The first gap of a non-separable three-dimensional optical lattice, without searching the zone

An atom in the infinite continuum has H = −(∂x² + ∂y² + 0.75∂z²) + V, of period 2π in each coordinate, with

V = −1.5 C₁ − 1.5 C₂ − 1.5 C₃ + 0.6 C₄ − 2 C₅ − 0.6 C₆ − 0.8 C₇
C₁ = cos x
C₂ = cos y
C₃ = cos z
C₄ = cos x cos y
C₅ = cos y cos z
C₆ = cos 2x cos z
C₇ = cos x cos y cos z

All quantities are dimensionless, and Eₙ(k) is the nth Bloch level. Bound Δ = min E₂(k) − max E₁(k).

Bounds are rounded outwards (lower ones down, upper ones up). Percentages and bounds on Δ come from the printed numbers.

First compare with separable potentials. For factors in [−1, 1], a product falls short of 1 by at most the sum of their shortfalls, and is at most the mean of their squares. Both bounds are exact at the origin:

−1 + cos x + cos y ≤ C₄ ≤ 1/2 + (1/4) cos 2x + (1/4) cos 2y
−1 + cos y + cos z ≤ C₅ ≤ 1/2 + (1/4) cos 2y + (1/4) cos 2z
−1 + cos 2x + cos z ≤ C₆ ≤ 1/2 + (1/4) cos 4x + (1/4) cos 2z
−2 + cos x + cos y + cos z ≤ C₇ ≤ 1/2 + (1/6) cos 2x + (1/6) cos 2y + (1/6) cos 2z
V ≥ V₋ = −2.3 − 0.9 cos x − (2/15) cos 2x − 0.15 cos 4x − 0.9 cos y − (19/30) cos 2y − 1.5 cos z − (47/60) cos 2z
V ≤ V₊ = 4.5 − 2.3 cos x − 0.45 cos 2x − 4.3 cos y + 0.15 cos 2y − 4.9 cos z

Their bands are sums of one-dimensional bands, whose edges are periodic or antiperiodic levels. Leaving out the constants:

axis | V₋: band 1 starts above | V₋: band 2 starts above | V₊: band 1 ends below
x | −0.344 | 0.605 | −1.468
y | −0.472 | 0.665 | −2.828
z | −1.122 | 0.671 | −3.593

So E₁ ≤ 4.5 − 1.468 − 2.828 − 3.593 = −3.389 and, exciting along x, E₂ ≥ −2.3 + 0.605 − 0.472 − 1.122 = −3.289. That proves Δ ≥ 0.1.

Next put walls at x, y, z = ±π. Every Bloch state is allowed by free (Neumann) walls, and every state within hard (Dirichlet) walls obeys any Bloch condition. So at all k, E₂ is at least the second free level N₂, and E₁ at most the first hard level D₁. The box's states separate by parity. Term by term V ≥ −(1.5×1 + 1.5×1 + 1.5×1 + 0.6×1 + 2×1 + 0.6×1 + 0.8×1) = −8.5, and subdividing the cell proves V ≥ v = −7.31.

The factor cosⁿ(x/2) vanishes on the walls, and has ⟨−∂x²⟩ = n²/(8n − 4) and ⟨cos hx⟩ = n!²/[(n − h)!(n + h)!]. The product with n = 4, 4 and 5 has kinetic energy 4/7 + 4/7 + 25/48, and ⟨C₁⟩ = 4/5, ⟨C₂⟩ = 4/5, ⟨C₃⟩ = 5/6, ⟨C₄⟩ = 16/25, ⟨C₅⟩ = 2/3, ⟨C₆⟩ = 1/3 and ⟨C₇⟩ = 8/15. So D₁ ≤ −3.562, which with the bound from V₋ gives Δ ≥ 0.273.

N₂ is the least of the second all-even free level and the other parities' lowest ones.

In large bases of sines and cosines, Ritz's method and a Schur complement, with V ≥ −7.31 on the omitted functions, give:

walls | first function | its energy | lowest level | second level
free | 1 | 0 | [−3.625, −3.624] | [−1.265, −1.264]
free | sin(z/2) | 0.9375 | [−1.479, −1.478] | –
free | sin(y/2) | 1 | [−1.404, −1.403] | –
free | sin(x/2) | 1 | [−1.93880, −1.93879] | –
free | sin(y/2) sin(z/2) | 1.4375 | [0.123, 0.124] | –
free | sin(x/2) sin(z/2) | 1.9375 | [−0.090, −0.089] | –
free | sin(x/2) sin(y/2) | 2.15 | [0.241, 0.242] | –
free | sin(x/2) sin(y/2) sin(z/2) | 2.6875 | [1.560, 1.561] | –
hard | cos(x/2) cos(y/2) cos(z/2) | −2.0125 | [−3.61652, −3.61651] | –

So N₂ ≥ −1.93880, from the sin(x/2) level, D₁ ≤ −3.61651, and Δ ≥ 1.67771. Conversely, E₂ ≤ −1.93879 at k = (1/2, 0, 0) and E₁ ≥ −3.61652 at (1/2, 1/2, 1/2), so Δ ≤ 1.67773. Reflected in the walls, a box's states are Bloch states, and here the walls lose nothing within the precision. Smaller bases, with at least one function for each level, fall short of that upper bound on Δ as follows.

kinetic energy up to | free functions | N₂ ≥ | D₁ ≤ | Δ ≥ | relative shortfall | time
1 | 13 | −6.53 | −2.01 | −4.52 | 369% | 0.1 s
2.5 | 36 | −5.31 | −2.55 | −2.76 | 265% | 0.2 s
5 | 88 | −2.97 | −3.42 | 0.45 | 73% | 70 ms
10 | 213 | −1.953 | −3.603 | 1.650 | 1.7% | 84 ms
20 | 548 | −1.93882 | −3.61643 | 1.67761 | 0.0072% | 0.4 s

Moving one pair of walls to 0 and 2π gives N₂ ≥ −3.618 and D₁ ≤ −1.937 for x; N₂ ≥ −3.624 and D₁ ≤ −1.394 for y; N₂ ≥ −3.625 and D₁ ≤ −1.46 for z. Each of these fails to separate the bands.